Two qubits with YY coupling, and one mode with transverse coupling

With Pauli matrices X, Y, Z and an untruncated oscillator a, in units of a's quantum,
H = 1.5(Z₁ + Z₂) + Y₁Y₂ + a†a + (X₁ + X₂)(a + a†).
Bound the ground energy E from below, by sums of squares and by constraints on the ground state's moments.

Bounds are rounded outwards (lower ones down, upper ones up). Gaps and percentages come from the printed numbers, unless stated otherwise.

H is real and commutes with Z₁Z₂(−1)^(a†a) and the relabelling (2 → 1, 1 → 2). A Ritz state with up to 20 quanta gives E ≤ −4.67604, which is S ≈ 1.51 below the uncoupled level at −3.162. Dropping the square A†A with A = X₁ + X₂ + a leaves −2 + 1.5(Z₁ + Z₂) − 2X₁X₂ + Y₁Y₂, so E ≥ −6.2427, a gap of 1.0 S.

Any other squares A†A may be dropped too, if what remains acts on the qubits alone. Letting A combine a, a† and qubit operators of the same symmetry gives −4.9371, closing 83% of that gap. Further terms in A, the best pair first, with the runners-up in brackets:
Z₁Z₂a and Z₁Z₂a†: −4.7875, 93% closed (in their place, the pair with Y₁Y₂a would reach about −4.8000 and that with X₁X₂a −4.8291).
X₁X₂a and X₁X₂a†: −4.7500, 95% closed (in their place, the pair with Y₁Y₂a would reach about −4.7500 and that with (Z₁a + Z₂a) −4.7671).

Pruned and rounded, such a certificate is H = R + Σ Qᵢⱼvᵢ†vⱼ, with Q positive semidefinite and given by its lower triangle:
v = (X₁ + X₂, i(Y₁ + Y₂), i(Y₁Z₂ + Z₁Y₂), a, a†, X₁X₂a, X₁X₂a†, Z₁Z₂a, Z₁Z₂a†),
Q = [1.008; −0.45, 0.203; 0.11, −0.049, 0.014; 0.5, −0.224, 0.055, 0.251; 0.5, −0.224, 0.055, 0.248, 0.249; 0.454, −0.205, 0.046, 0.227, 0.227, 0.228; −0.454, 0.205, −0.046, −0.227, −0.227, −0.227, 0.228; −0.046, 0.019, −0.008, −0.021, −0.021, 0, 0, 0.022; 0.046, −0.019, 0.008, 0.021, 0.021, 0, 0, −0.021, 0.022].
Expanding reproduces H's terms with oscillators, here up to adjoints and relabelling:
X₁a: 0.5 + 0.5 + 0.454 − 0.454 − 0.008 + 0.008 = 1
a†a: 0.251 + 0.249 + 0.228 + 0.228 + 0.022 + 0.022 = 1
iY₁a: 0.224 − 0.224 = 0
X₁Z₂a: 0.205 − 0.205 + 0.019 − 0.019 = 0
iY₁Z₂a: 0.046 + 0.046 − 0.055 + 0.055 − 0.046 − 0.046 = 0
a²: 0.248 − 0.227 − 0.021 = 0
X₁X₂a²: −0.227 + 0.227 = 0
X₁X₂a†a: 2·0.227 − 2·0.227 = 0
Z₁Z₂a²: 0.021 − 0.021 = 0
Z₁Z₂a†a: −2·0.021 + 2·0.021 = 0
What remains is R = −2.949 + 0.698(Z₁ + Z₂) − 1.59X₁X₂ + 0.154Y₁Y₂ + 0.398Z₁Z₂, whose lowest eigenvalue gives E ≥ −4.785. This short version closes 93% of the first gap.

Allowing every A that is linear in the oscillator is the same as minimizing ⟨H⟩ over moments of degree 2 with all ⟨A†A⟩ ≥ 0, and gives −4.7500. An eigenstate also has ⟨[H, O]⟩ = 0, which that optimum violates. Of the most violated cases, these four gain most, with shares from unrounded bounds:
[H, X₁Z₂a] = −Z₂ − iX₁Y₂ − X₁Z₂a + 3iY₁Z₂a − 2i(X₁Y₂a² + X₁Y₂a†a) has the mean −0.52. Imposed alone, it closes 43% of what is left.
[H, X₁a] = −1 − X₁X₂ − X₁a + 3iY₁a − 2iZ₁Y₂a has the mean 0.13. Imposed alone, it closes 28% of what is left.
[H, X₁X₂a²] = −2(X₁a + X₂a) − 2X₁X₂a² + 3i(X₁Y₂a² + Y₁X₂a²) has the mean 0.94. Imposed alone, it closes 26% of what is left.
[H, iY₁a] = −Z₁ − iY₁X₂ + 3X₁a − iY₁a − 2(Z₁a² + Z₁a†a) has the mean 0.52. Imposed alone, it closes 7.0% of what is left.
A ground state has ⟨O†[H, O]⟩ ≥ 0 as well, since O cannot lower its energy. One case limits the fourth moment:
O = a²: ⟨2(X₁a†²a + X₂a†²a) + 2a†²a²⟩ ≤ 0.

In the table O runs over the products whose commutator fits the degree, and ⟨Oᵢ†[H, Oⱼ]⟩ is a positive matrix.
constraints | moments | lower bound | gap/S | time
degree 2: squares | 19 | −4.7500 | 0.049 | 20 ms
and [H, O] | 19 | −4.6845 | 0.0056 | 20 ms
and O†[H, O] | 19 | −4.6832 | 0.0047 | 50 ms
degree 4: squares alone | 44 | −4.7500 | 0.049 | 50 ms
and O†[H, O] for O = a² | 44 | −4.6976 | 0.014 | 30 ms
and [H, O] | 44 | −4.6792 | 0.0021 | 40 ms
and O†[H, O] | 44 | −4.67629* | 1.7e-4 | 0.1 s
*Proved, but the solver was too inaccurate to tell whether these constraints give more.
Squares of degree 4 alone gain nothing, as their quartic terms cannot cancel. The solver's residuals are bounded with the ground state's ‖aᵏψ‖ ≤ 2ᵏ, which follows from taking those powers for O. Maximizing ⟨H⟩ under the last row's constraints gives E ≤ −4.6704 with no trial state.

With ⟨H⟩ held below the Ritz bound, the sixth row encloses these moments of the equal mixture of ground states:
moment | first row's optimum (uncertified) | proved
⟨Z₁⟩ | −0.417 | [−0.43, −0.40]
⟨Y₁Y₂⟩ | −0.179 | [−0.145, −0.136]
⟨X₁a⟩ | −1.599 | [−1.64, −1.56]
⟨a²⟩ | 3.197 | [3.12, 3.27]
⟨a†a⟩ | 3.073 | [2.99, 3.20]